The order of the levels of the Tietz potential

In the continuum in three dimensions, H = −½∇² + V(r) in atomic units, with V(r) = −20/(r(1 + r)²). A level's label starts with its number of radial nodes plus ℓ + 1. In what order do the lowest levels come, and how short a proof does each step have?

Bounds are rounded outwards (lower ones down, upper ones up), and each staircase's heights away from the curve that it bounds, sometimes with an extra margin. Gaps between levels come from the printed numbers.

At a fixed energy ε, w = √r times the radial function obeys w″ = Qw in the variable ln r, with Q = (ℓ + ½)² + 2r²(V − ε). By Sturm's theorem its zeros count the sector's levels below ε, and raising Q can only remove zeros. So a staircase above Q can prove that one level is below ε, and a staircase below Q that the next is above. The table lists consecutive levels from a validated integration, with the running number of states, not counting spin. It then gives the gap to the next level, between the middles of their intervals and relative to the lower one's binding energy, a separating ε, and the fewest steps found for the two staircases, with at most 60 each and round radii.

level | E between | states | gap | ε | steps
1s | −164.0 and −163.9 | 1 | 86% | −65 | 5 + 4
2s | −22.69 and −22.68 | 2 | 6.6% | – | none found
2p | −21.19 and −21.18 | 5 | 83% | −9 | 5 + 8
3s | −3.577 and −3.576 | 6 | 18% | – | none found
3p | −2.921 and −2.920 | 9 | 45% | −2 | 18 + 14
3d | −1.620 and −1.619 | 14 | 77% | −1 | 11 + 13
4s | −0.3661 and −0.3660 | 15 | 47% | −0.25 | 45 + 55
4p | −0.1943 and −0.1942 | 18 | 95% | −0.07 | 18 + 14
5s | −0.01011 and −0.01010 | 19 | – | – | –

Two of these pairs of staircases are written out below. On a step of height ±k², let a be k times its length in ln r. Then y = w′/w becomes k(y + k tanh a)/(k + y tanh a) for +k², and k(y − k tan a)/(k + y tan a) for −k². A finite first step starts w at y = k, and the last step adds a zero if it's entered with y < −k. A wall is an infinitely high step, which starts w at zero or ends the count. Each row gives the radius where a step ends, its height (proved in interval arithmetic), a, the new y and the zeros so far. The proof itself uses unrounded a and y.

For 3p < −2, Q = 2.25 + 4r² − 40r/(1 + r)², and a staircase above Q must give at least two zeros:
r | height | a | y | zeros
0.037 | 2.26 | – | 1.503 | 0
0.062 | 0.88 | 0.4843 | 1.119 | 0
0.084 | 0.07 | 0.08035 | 0.8514 | 0
0.105 | −0.58 | 0.1699 | 0.6047 | 0
0.13 | −1.14 | 0.2280 | 0.3155 | 0
0.155 | −1.75 | 0.2327 | 0.001882 | 0
0.19 | −2.3 | 0.3088 | −0.4817 | 0
0.235 | −2.97 | 0.3663 | −1.280 | 0
0.43 | −3.69 | 1.161 | 10.70 | 1
0.72 | −5.41 | 1.199 | 0.3701 | 1
0.84 | −4.85 | 0.3395 | −0.3848 | 1
0.96 | −4.05 | 0.2687 | −0.9912 | 1
1.1 | −2.88 | 0.2310 | −1.612 | 1
1.25 | −1.37 | 0.1496 | −2.257 | 1
1.45 | 1 | 0.1484 | −3.160 | 1
1.8 | 6.03 | 0.5310 | −5.253 | 1
2.65 | 22.39 | 1.830 | 13.94 | 2
∞ | wall | – | – | 2

For 3d > −2, Q = 6.25 + 4r² − 40r/(1 + r)², and a staircase below Q must give no zeros:
r | height | a | y | zeros
0.135 | 2.13 | – | 1.459 | 0
0.185 | 1.11 | 0.3320 | 1.245 | 0
0.23 | 0.38 | 0.1342 | 1.045 | 0
0.275 | −0.22 | 0.08381 | 0.8473 | 0
0.32 | −0.69 | 0.1259 | 0.6573 | 0
0.37 | −1.09 | 0.1516 | 0.4542 | 0
0.43 | −1.43 | 0.1797 | 0.2216 | 0
0.74 | −1.71 | 0.7099 | −0.7874 | 0
0.86 | −1.34 | 0.1740 | −1.125 | 0
0.99 | −0.74 | 0.1211 | −1.463 | 0
1.15 | 0.17 | 0.06177 | −1.840 | 0
1.35 | 1.58 | 0.2015 | −2.244 | 0
1.7 | 3.76 | 0.4470 | −2.779 | 0
∞ | 8.48 | – | k ≈ 2.912 | 0

For 3d < −1, Q = 6.25 + 2r² − 40r/(1 + r)², and a staircase above Q must give at least one zero:
r | height | a | y | zeros
0.15 | 6.26 | – | 2.502 | 0
0.235 | 1.76 | 0.5956 | 1.600 | 0
0.32 | 0.2 | 0.1381 | 1.114 | 0
0.4 | −0.89 | 0.2105 | 0.7287 | 0
0.5 | −1.59 | 0.2814 | 0.3121 | 0
0.89 | −2.13 | 0.8415 | −1.066 | 0
1.1 | −1.3 | 0.2415 | −1.750 | 0
1.35 | 0.12 | 0.07094 | −2.687 | 0
1.75 | 3.12 | 0.4584 | −5.547 | 0
3.1 | 18.1 | 2.433 | 4.783 | 1
∞ | wall | – | – | 1

For 4s > −1, Q = 0.25 + 2r² − 40r/(1 + r)², and a staircase below Q must give at most three zeros:
r | height | a | y | zeros
0.0035 | 0.11 | – | 0.3317 | 0
0.0091 | −0.11 | 0.3169 | 0.1678 | 0
0.016 | −0.37 | 0.3433 | −0.04511 | 0
0.0235 | −0.65 | 0.3099 | −0.3088 | 0
0.036 | −1.09 | 0.4453 | −0.9398 | 0
0.057 | −1.79 | 0.6148 | −3.739 | 0
0.155 | −4.35 | 2.086 | −0.01425 | 1
0.225 | −5.65 | 0.8858 | −2.946 | 1
1.3 | −8.47 | 5.105 | 1.186 | 3
1.65 | −6.21 | 0.5941 | −0.3763 | 3
2.05 | −3.71 | 0.4181 | −1.349 | 3
2.65 | −0.17 | 0.1058 | −2.136 | 3
∞ | 6.33 | – | k ≈ 2.516 | 3